A sum of squares for the Hubbard model on a bow tie

The operator cᵢσ removes an electron of spin σ, with nᵢσ = c†ᵢσcᵢσ and nᵢ = nᵢ↑ + nᵢ↓. Summing over both spins, over all sites and over the bonds 1–2, 1–3, 2–3, 3–4, 3–5, 4–5, H = −Σ t(c†ᵢσcⱼσ + h.c.) + Σ U nᵢ↑nᵢ↓. There are N particles. Enclose the lowest eigenvalue E₀ for
  t = −1 on 1–2, 4–5 and 1 elsewhere; U = 3; N = 6

Bounds are rounded outwards (lower ones down, upper ones up). Unless stated otherwise, percentages come from the rounded numbers as printed.

The aim is to write the energy as a constant plus squares A†A, whose means cannot be negative. H is unchanged by complex conjugation, ↑ ↔ ↓ and the site permutations (1 4 2 5) and (1 2). Average the ground state over the group that these generate, and write ≃ between operators that then have equal means. Then H ≃ 8c†₁↑c₂↑ − 16c†₁↑c₃↑ + 12n₁↑n₁↓ + 3n₃↑n₃↓. Take
  A₁ = 8c₁↑ + 7c₂↑ − 7c₃↑ + 2c₄↑ + 2c₅↑ + 4n₁↓c₁↑ + 4n₂↓c₂↑ − 3n₃↓c₃↑ − 2n₄↓c₄↑
    A₁†A₁ = 64n₁↑ + 49n₂↑ + 49n₃↑ + 4n₄↑ + 4n₅↑ + 80n₁↑n₁↓ + 72n₂↑n₂↓ + 51n₃↑n₃↓ − 4n₄↑n₄↓ + (56c†₁↑c₂↑ − 56c†₁↑c₃↑ + 16c†₁↑c₄↑ + 16c†₁↑c₅↑ − 49c†₂↑c₃↑ + 14c†₂↑c₄↑ + 14c†₂↑c₅↑ − 14c†₃↑c₄↑ − 14c†₃↑c₅↑ + 4c†₄↑c₅↑ + 28n₁↓c†₁↑c₂↑ − 28n₁↓c†₁↑c₃↑ + 8n₁↓c†₁↑c₄↑ + 8n₁↓c†₁↑c₅↑ + 32n₂↓c†₁↑c₂↑ − 28n₂↓c†₂↑c₃↑ + 8n₂↓c†₂↑c₄↑ + 8n₂↓c†₂↑c₅↑ − 24n₃↓c†₁↑c₃↑ − 21n₃↓c†₂↑c₃↑ − 6n₃↓c†₃↑c₄↑ − 6n₃↓c†₃↑c₅↑ − 16n₄↓c†₁↑c₄↑ − 14n₄↓c†₂↑c₄↑ + 14n₄↓c†₃↑c₄↑ − 4n₄↓c†₄↑c₅↑ + 16n₁↓n₂↓c†₁↑c₂↑ − 12n₁↓n₃↓c†₁↑c₃↑ − 8n₁↓n₄↓c†₁↑c₄↑ − 12n₂↓n₃↓c†₂↑c₃↑ − 8n₂↓n₄↓c†₂↑c₄↑ + 6n₃↓n₄↓c†₃↑c₄↑ + h.c.) ≃ 121n₁↑ + 49n₃↑ + 120c†₁↑c₂↑ − 266c†₁↑c₃↑ + 120c†₁↑c₄↑ + 148n₁↑n₁↓ + 51n₃↑n₃↓ + 112n₁↑c†₁↓c₂↓ − 84n₁↑c†₁↓c₃↓ + 4n₁↑c†₁↓c₄↓ − 114n₃↑c†₁↓c₃↓ + 32n₁↑n₂↑c†₁↓c₂↓ − 36n₁↑n₃↑c†₁↓c₃↓ − 32n₁↑n₄↑c†₁↓c₄↓
  A₂ = 11c†₄↑ − 4c†₅↑ + 2n₃↓c†₃↑ − 8n₄↓c†₄↑ − n₅↓c†₅↑
    A₂†A₂ = 137 + 4n₃↓ − 121n₄↑ − 112n₄↓ − 16n₅↑ + 9n₅↓ − 4n₃↑n₃↓ + 112n₄↑n₄↓ − 9n₅↑n₅↓ + (44c†₄↑c₅↑ − 22n₃↓c†₃↑c₄↑ + 8n₃↓c†₃↑c₅↑ − 32n₄↓c†₄↑c₅↑ + 11n₅↓c†₄↑c₅↑ + 16n₃↓n₄↓c†₃↑c₄↑ + 2n₃↓n₅↓c†₃↑c₅↑ − 8n₄↓n₅↓c†₄↑c₅↑ + h.c.) ≃ 137 − 240n₁↑ + 4n₃↑ + 88c†₁↑c₂↑ + 103n₁↑n₁↓ − 4n₃↑n₃↓ − 42n₁↑c†₁↓c₂↓ − 28n₃↑c†₁↓c₃↓ − 16n₁↑n₂↑c†₁↓c₂↓ + 36n₁↑n₃↑c†₁↓c₃↓
  A₃ = 5c†₂↑ + 11c†₃↑ + 12c†₅↑ + 3n₁↓c†₁↑ − 5n₃↓c†₃↑ − 7n₅↓c†₅↑
    A₃†A₃ = 290 + 9n₁↓ − 25n₂↑ − 121n₃↑ − 85n₃↓ − 144n₅↑ − 119n₅↓ − 9n₁↑n₁↓ + 85n₃↑n₃↓ + 119n₅↑n₅↓ − (55c†₂↑c₃↑ + 60c†₂↑c₅↑ + 132c†₃↑c₅↑ + 15n₁↓c†₁↑c₂↑ + 33n₁↓c†₁↑c₃↑ + 36n₁↓c†₁↑c₅↑ − 25n₃↓c†₂↑c₃↑ − 60n₃↓c†₃↑c₅↑ − 35n₅↓c†₂↑c₅↑ − 77n₅↓c†₃↑c₅↑ − 15n₁↓n₃↓c†₁↑c₃↑ − 21n₁↓n₅↓c†₁↑c₅↑ + 35n₃↓n₅↓c†₃↑c₅↑ + h.c.) ≃ 290 − 279n₁↑ − 206n₃↑ − 374c†₁↑c₃↑ − 120c†₁↑c₄↑ + 110n₁↑n₁↓ + 85n₃↑n₃↓ − 30n₁↑c†₁↓c₂↓ + 88n₁↑c†₁↓c₃↓ − 2n₁↑c†₁↓c₄↓ + 170n₃↑c†₁↓c₃↓ − 40n₁↑n₃↑c†₁↓c₃↓ + 42n₁↑n₄↑c†₁↓c₄↓
  (Σn − 6) ≃ −6 + 8n₁↑ + 2n₃↑, whose mean is 0
Let W = A₁†A₁ + 2A₂†A₂ + A₃†A₃ + 80(Σn − 6), and compare it with the energy term by term:
operator | coefficient in W | in 40H
c†₁↑c₂↑ | 120 + 2·88 = 296 | 320
c†₁↑c₃↑ | −266 − 374 = −640 | −640
n₁↑n₁↓ | 148 + 2·103 + 110 = 464 | 480
n₃↑n₃↓ | 51 + 2·(−4) + 85 = 128 | 120
n₁↑ | 121 + 2·(−240) − 279 + 80·8 = 2 | 0
c†₁↑c₄↑ | 120 − 120 = 0 | 0
n₁↑c†₁↓c₂↓ | 112 + 2·(−42) − 30 = −2 | 0
n₃↑c†₁↓c₃↓ | −114 + 2·(−28) + 170 = 0 | 0
n₁↑c†₁↓c₄↓ | 4 − 2 = 2 | 0
n₃↑ | 49 + 2·4 − 206 + 80·2 = 11 | 0
n₁↑c†₁↓c₃↓ | −84 + 88 = 4 | 0
n₁↑n₂↑c†₁↓c₂↓ | 32 + 2·(−16) = 0 | 0
n₁↑n₃↑c†₁↓c₃↓ | −36 + 2·36 − 40 = −4 | 0
n₁↑n₄↑c†₁↓c₄↓ | −32 + 42 = 10 | 0
1 | 2·137 + 290 + 80·(−6) = 84 | 0
So 40H ≃ W − 84 − 2n₁↑ − 11n₃↑ + 24c†₁↑c₂↑ + 16n₁↑n₁↓ − 8n₃↑n₃↓ + 2n₁↑c†₁↓c₂↓ − 4n₁↑c†₁↓c₃↓ − 2n₁↑c†₁↓c₄↓ + 4n₁↑n₃↑c†₁↓c₃↓ − 10n₁↑n₄↑c†₁↓c₄↓. As ⟨W⟩ ≥ 0 and products of n's have means in [0, 1] and the other terms in [−½, ½], E₀ ≥ (−84 − 2 − 11 − 12 − 8 − 1 − 2 − 1 − 2 − 5)/40 = −16/5 = −3.2.

For an upper bound, fill the orthogonal orbitals (−3, 3, 0, −2, 2), (−2, 2, 0, 3, −3) and (1, 1, 3, 1, 1) with both spins. Then γᵢⱼ = ⟨c†ᵢcⱼ⟩ for one spin is the sum of vᵢvⱼ/|v|² over the orbitals v, so γ₁₁ = γ₂₂ = γ₄₄ = γ₅₅ = 15/26, γ₃₃ = 9/13, γ₁₂ = γ₄₅ = −11/26, γ₁₃ = γ₂₃ = γ₃₄ = γ₃₅ = 3/13. By Wick's theorem, ⟨nᵢnⱼ⟩ = γᵢᵢγⱼⱼ − γᵢⱼ², without the last term for opposite spins, so ⟨n₁↑n₁↓⟩ = ⟨n₂↑n₂↓⟩ = ⟨n₄↑n₄↓⟩ = ⟨n₅↑n₅↓⟩ = 225/676, ⟨n₃↑n₃↓⟩ = 81/169. This gives 8·(−11/26) − 16·(3/13) = −92/13 from the hopping and 12·(225/676) + 3·(81/169) = 918/169 from the interaction. So ⟨H⟩ = −278/169 ≤ −1.6449.

Hence −3.2 ≤ E₀ ≤ −1.6449, a gap of 22% of the energy that the trial state gains by hopping (7.077). Numerically (uncertified) E₀ ≈ −2.3488, so the lower bound has 55% of the slack. Of the unrounded lower bound's slack in the ground state, in shares rounded to add up, the squares in turn hold 6%, 7%, 7%, and the leftover terms 80%.